Boundary terms in a cluster bound for the Hubbard model with exchange on the frustrated diamond chain at n = 1

Spin-½ electrons move on an infinite one-dimensional lattice with sites A, B and C in each cell. Each cell's bonds, with the far end's cell offset in brackets, are of two types:
  α (sides): A–B, A–C, B–A(1), C–A(1), with t = 1
  β (short diagonals): B–C, with t = −1
Coordination numbers are 4 for A, and 3 for B and C.

  H = Σ_bonds [−t T_ij + J S_i·S_j] + Σ_sites U d_i,

with T_ij = Σ_σ (c†_iσ c_jσ + h.c.), n_i = n_i↑ + n_i↓, d_i = n_i↑ n_i↓ and S_i the spin at i. Here J = 1 and U = 5. There is n = 1 electron per site, and e is the ground-state energy per site.

Take the cluster A0 B0 C0 A1 B1 C1, with sites numbered 1 to 6 in that order. Sites are named by position, so B1 is site B of cell 1. Which equalities between the means of equivalent operators raise its lower bound on e most, once the weights of H's own terms are optimized?

Bounds are rounded outwards (lower ones down, upper ones up). Gaps and percentages come from the printed numbers.

Averaging a ground state over the lattice's symmetries keeps its energy and gives equivalent terms equal means. The equivalent sites are B ~ C. So if a cluster operator h has the same total coefficient, for each type of term, as one cell of H − μ Σ n_i, then 3e − 3μ = ⟨h⟩, which is at least the lowest level λ of h over all sectors of particle number and Sᶻ. Each bound has its own best μ, and a cluster's means refer to a mixture of the lowest states of h with the right density. The cluster has the bonds α 12 13 24 34 45 46, β 23 56. Equal weights give
  h = −(2/3)(T_12 + T_13 + T_24 + T_34 + T_45 + T_46) + 0.5(T_23 + T_56) + 2.5(d_1 + d_2 + d_3 + d_4 + d_5 + d_6) + (2/3)(S_1·S_2 + S_1·S_3 + S_2·S_4 + S_3·S_4 + S_4·S_5 + S_4·S_6) + 0.5(S_2·S_3 + S_5·S_6) − μ[0.5(n_1 + n_2 + n_3 + n_4 + n_5 + n_6)],
and e ≥ −1.14330 at μ ≈ 3.38. The largest sector has 400 states. Some of the means that should agree are (uncertified)
  d_1 0.071, d_4 0.090;
  d_2 0.047, d_5 0.078;
  T_12 0.752, T_24 0.774, T_45 0.375;
  S_1·S_2 −0.421, S_2·S_4 −0.386, S_4·S_5 −0.009;
  T_23 −0.084, T_56 −1.148;
  S_2·S_3 0.184, S_5·S_6 −0.627;
  n_1 1.021, n_4 1.003;
  n_2 0.958, n_5 1.030.
The optimized weights, at μ = 2.07, round to
  h = −1.09(T_12 + T_13)/2 − 2.03(T_24 + T_34)/2 − 0.88(T_45 + T_46)/2 + 0.92 T_23 + 0.08 T_56 − 0.03(S_1·S_2 + S_1·S_3)/2 + 1.66(S_2·S_4 + S_3·S_4)/2 + 2.37(S_4·S_5 + S_4·S_6)/2 + 0.39 S_2·S_3 + 0.61 S_5·S_6 + 0.04 d_1 + 4.96 d_4 + 10.1(d_2 + d_3)/2 − 0.1(d_5 + d_6)/2 + 0.11 n_1 − 2.18 n_4 − 4.36(n_2 + n_3)/2 + 0.22(n_5 + n_6)/2.
With 0, 1, 2, … electrons the lowest levels are about 0.00, −3.36, −6.35, −8.65, −8.982, −9.006, −9.008, −9.009, −8.997, −7.91, −6.74, −2.34, 2.58. The proved minimum gives e ≥ [−9.00860 + 2.07 × 3]/3 ≥ −0.93287. A separate certificate, not shown, has less rounded coefficients, and its own minimum over all particle numbers gives −0.93223.

Upper bounds come from trial states. Uncorrelated sites, filled at random so as to minimize just the on-site terms, have energy 0. A Hartree–Fock state (local spins up to 0.45, a net spin of 0.15 per site) gives e ≤ −0.69346. Matrix-product states of bond dimension 16 and 40 give e ≤ −0.90124 and −0.90193. A gap is the distance from a lower bound to −0.90193, relative to the energy 0.90193 gained over the uncorrelated sites.

If operators F and G are equivalent in the lattice, a multiple of F − G may be added to h, and the best one forces ⟨F⟩ = ⟨G⟩. Below, operators are averaged over the permutations generated by (2 3)(5 6). We write X_ij = Σ_σ (c†_iσ c_jσ + h.c.) n_i,−σ, Y_ij = Σ_σ (c†_iσ c_jσ + h.c.)(n_i,−σ − n_j,−σ)² and S_ij = ½ c†_i σ c_j + h.c. (σ being the Pauli matrices). For the five types of operator whose means disagree most, among simple ones on up to three orbitals, imposing just the most violated relation gives
  S_1·S_23 − S_4·S_56, with mean 0.196: e ≥ −0.92115;
  Y_12 − Y_45, with mean 0.075: e ≥ −0.92437;
  Y_23 − Y_56, with mean 0.074: e ≥ −0.93117;
  X_23 − X_56, with mean 0.040: e ≥ −0.93107;
  S_2·S_13 − S_5·S_46, with mean 0.034: e ≥ −0.93110.
Each step below makes such trials and keeps the best, reoptimizing all coefficients. An arrow is a translation, and ~ another symmetry.
step | F | G | their sites | ⟨F⟩, ⟨G⟩ before | both after | lower bound | its rise as a share of the starting gap
1 | S_1·S_23 | S_4·S_56 | A0 B0 C0 → A1 B1 C1 | 0.053, −0.143 | 0.011 | −0.92115 | 37%
2 | S_2·S_13 | S_5·S_46 | B0 A0 C0 → B1 A1 C1 | 0.084, 0.052 | 0.069 | −0.92016 | 3.3%
3 | Y_12 | Y_24 | A0 B0 ~ B0 A1 | 0.507, 0.478 | 0.489 | −0.91836 | 5.9%
4 | X_54 | X_21 | B1 A1 → B0 A0 | 0.279, 0.257 | 0.268 | −0.91769 | 2.2%
5 | S_4·S_23 | S_1·S_23 | A1 B0 C0 ~ A0 B0 C0 | 0.018, −0.004 | 0.007 | −0.91717 | 1.7%
6 | n_5 T_23 | n_2 T_56 | B1 B0 C0 ~ B0 B1 C1 | −0.487, −0.504 | −0.504 | −0.91666 | 1.7%
7 | d_1 T_23 | d_4 T_23 | A0 B0 C0 ~ A1 B0 C0 | −0.065, −0.078 | −0.076 | −0.91643 | 0.8%
8 | S_5·S_23 | S_2·S_56 | B1 B0 C0 ~ B0 B1 C1 | −0.010, −0.023 | −0.014 | −0.91607 | 1.2%
9 | X_42 | X_45 | A1 B0 ~ A1 B1 | 0.287, 0.276 | 0.285 | −0.91588 | 0.6%

At step 3 the largest mismatch, 0.033 between X_26 and X_53, would have gained 0.00003, against 0.00180 for the one kept.

Optimizing the weights of H's terms imposes 10 relations and gives −0.93223. Whole families, with P_ij = c†_i↑ c†_i↓ c_j↓ c_j↑ + h.c. and R_kij = c†_k↑ c†_k↓ (c_i↓ c_j↑ + c_j↓ c_i↑) + h.c., add to that:
family | more relations | lower bound | share of that gap closed
+ S_k·S_ij | 10 | −0.91700 | 50%
+ Y_ij | 3 | −0.92396 | 27%
+ n_i n_j | 3 | −0.92528 | 23%
+ n_i d_j | 8 | −0.92565 | 22%
+ n_k n_i n_j | 3 | −0.92727 | 16%
+ X_ij | 8 | −0.92744 | 16%
+ d_k S_i·S_j | 10 | −0.92824 | 13%
+ n_k T_ij | 10 | −0.92985 | 7.9%
+ d_k T_ij | 10 | −0.92996 | 7.5%
+ n_k S_i·S_j | 10 | −0.93017 | 6.8%
+ P_ij | 3 | −0.93051 | 5.7%
+ R_kij | 10 | −0.93072 | 5.0%
+ d_i d_j | 3 | −0.93192 | 1.0%
+ the families on up to two orbitals together | 28 | −0.91810 | 47%
+ the families on up to three orbitals together | 91 | −0.91148 | 68%
The first eight families' largest mismatches at the optimized weights are S_1·S_23 0.053 against S_4·S_56 −0.143; Y_12 0.529 against Y_45 0.454; n_4 n_5 0.968 against n_1 n_2 0.950; n_2 d_3 0.052 against n_5 d_6 0.041; n_2 n_3 n_4 0.880 against n_1 n_2 n_3 0.855; X_23 −0.266 against X_56 −0.306; d_1 S_2·S_3 −0.007 against d_4 S_5·S_6 −0.020; n_1 T_23 −0.629 against n_4 T_56 −0.657.
The last row took 37 s from a warm start, and the nine chosen relations reach 79% of its gain over their starting point.

The gap 0.00955 of the best bound splits among the terms of H by the difference of their uncertified means:
term | coefficient per site | mean in the bound | in the best trial state | part of the gap
d_i on A | 5/3 | 0.08033 | 0.06988 | −0.01742
d_i on B and C | 10/3 | 0.06216 | 0.06153 | −0.00210
T_ij on α bonds | −4/3 | 0.55430 | 0.50208 | 0.06963
S_i·S_j on α bonds | 4/3 | −0.22161 | −0.20921 | 0.01653
T_ij on β bonds | 1/3 | −0.52282 | −0.61726 | −0.03148
S_i·S_j on β bonds | 1/3 | −0.13127 | −0.20814 | −0.02562
These approximate parts add up to 0.00954.

Result: −0.91148 ≤ e ≤ −0.90193, a gap of 1.1%. The lower bound comes from adding the families on up to three orbitals together, by a separate certificate that is not shown. The best mean-field energy found, −0.69346, is too high by 0.20847 to 0.21802.